Is there a gap in a qutrit chain with the moves 01 ↔ 02, 10 ↔ 20 and 12 ↔ 22?

Each site of an infinite chain has the states |0⟩, |1⟩, |2⟩, and H = Σhᵢ, where hᵢ acts on 2 consecutive sites as 3P₁ + P₂ + 2P₃ + (1/2)P₄, with orthogonal projectors on
P₁: 3|01⟩ − |02⟩
P₂: |10⟩ + 2|20⟩
P₃: |12⟩ − |22⟩
P₄: |00⟩
Bound Δ, the infimum of the positive spectrum over all finite defects and domain walls between zero-energy states.

All bounds are rounded outwards (lower ones down, upper ones up). The percentage width comes from the printed bounds.

The moves conserve the count N(1) + N(2). Up to period 3, the repeating pattern on which no term acts is 1.

Upper bounds. H maps a finite defect in such patterns only to other shapes and positions of it, and any positive level among these is at least Δ. A search of hundreds of defects for low levels gave this example:
- …111 2222102 111… reaches more than 1000 shapes. Keeping 3, 10, 40, 200, 1000 of them, always adding the narrowest neighbour (widths up to 7, 7, 7, 9, 11), and minimizing ⟨H²⟩/⟨H⟩, which ignores zero modes, gives Δ ≤ 2.93, 0.426, 0.0841, 0.0700, 0.0640.

On 3 sites, h₁+h₂ splits the strings on which it acts into connected classes:
000: 1
001 002: [[32,−9], [−9,8]]/10, eigenvalues 1/2, 7/2
010 020: [[29,−5], [−5,11]]/10, characteristic polynomial 50x² − 200x + 147, eigenvalues (20 − √106)/10, (20 + √106)/10
011 021: [[27,−9], [−9,3]]/10, eigenvalues 0, 3
012 022: [[37,−19], [−19,13]]/10, characteristic polynomial 5x² − 25x + 6, eigenvalues (25 − √505)/10, (25 + √505)/10
100 200: [[7,4], [4,13]]/10, eigenvalues 1/2, 3/2
101 102 201 202: [[29,−9,4,0], [−9,5,0,4], [4,0,35,−9], [0,4,−9,11]]/10, eigenvalues 0, 1, 3, 4
110 120 210 220: [[1,2,0,0], [2,9,0,−5], [0,0,1,2], [0,−5,2,9]]/5, characteristic polynomial x(x − 1)(5x² − 15x + 2), eigenvalues 0, (15 − √185)/10, 1, (15 + √185)/10
112 122 212 222: [[1,−1,0,0], [−1,2,0,−1], [0,0,1,−1], [0,−1,−1,2]], characteristic polynomial x(x − 2)(x² − 4x + 2), eigenvalues 0, 2 − √2, 2, 2 + √2
121 221: [[1,−1], [−1,1]], eigenvalues 0, 2

Lower bounds. Let εₘ be the least nonzero level of m consecutive terms with open ends. Terms more than 1 apart commute, so their products are ≥ 0, and ‖h‖ ≤ 3. Squaring the block and adding its translates, as Knabe did, then gives Δ ≥ (mεₘ − 3)/(m − 1), which no length below makes positive. More flexibly, a semidefinite program makes Σᵢⱼhᵢhⱼ/(m − |i − j|) − γΣhᵢ/m + Y⊗1 − 1⊗Y ≥ 0 on the block, where Y acts on the excited states of m − 1 terms, within each class of strings that they connect. Over all translates Y cancels and only distant products are missing, so H² ≥ γH and Δ ≥ γ.
m | largest matrix | εₘ ≥ | in the class of | unknowns in Y | γ | seconds
2 | 4 | 0.1398 | 110 | 4 | fails (≈ −0.83) | 0.02
3 | 8 | 0.0452 | 0110 | 33 | fails (≈ −0.10) | 0.05
4 | 16 | 0.0452 | 01101 | 190 | 0.00248 | 0.3
5 | 32 | 0.0452 | 011011 | 981 | 0.0378 | 1
6 | 64 | 0.0452 | 0110111 | 4894 | 0.0452 | 21
7 | 128 | 0.0452 | 01101111 | – | not run | 0.6

What mattered at m = 5. Each version of that inequality is limited by a worst block state (uncertified), whose products at distance 0, 1, … add up to about the best γ, in units of its energy. With Y = 0 it has 12, 35, 31, 15, 7% of its energy on successive terms (averaged over degenerate states), whereas Y forces equal shares.
version | % of its energy in the leading parts of h | products by distance | γ
Y = 0 | P₃: 61, P₁: 25, P₂: 14 | 2.104, −2.623, 0.151, 0.010, ≈0 | none
no products beyond distance 1 | P₃: 98, P₁: 2 | 2.023, −2.379 | none
full | P₃: 94, P₂: 4, P₁: 2 | 1.9746, −2.1399, 0.1832, 0.0172, 0.0028 | 0.0378

So 0.0452 ≤ Δ ≤ 0.0640, a width of 29% of the upper bound.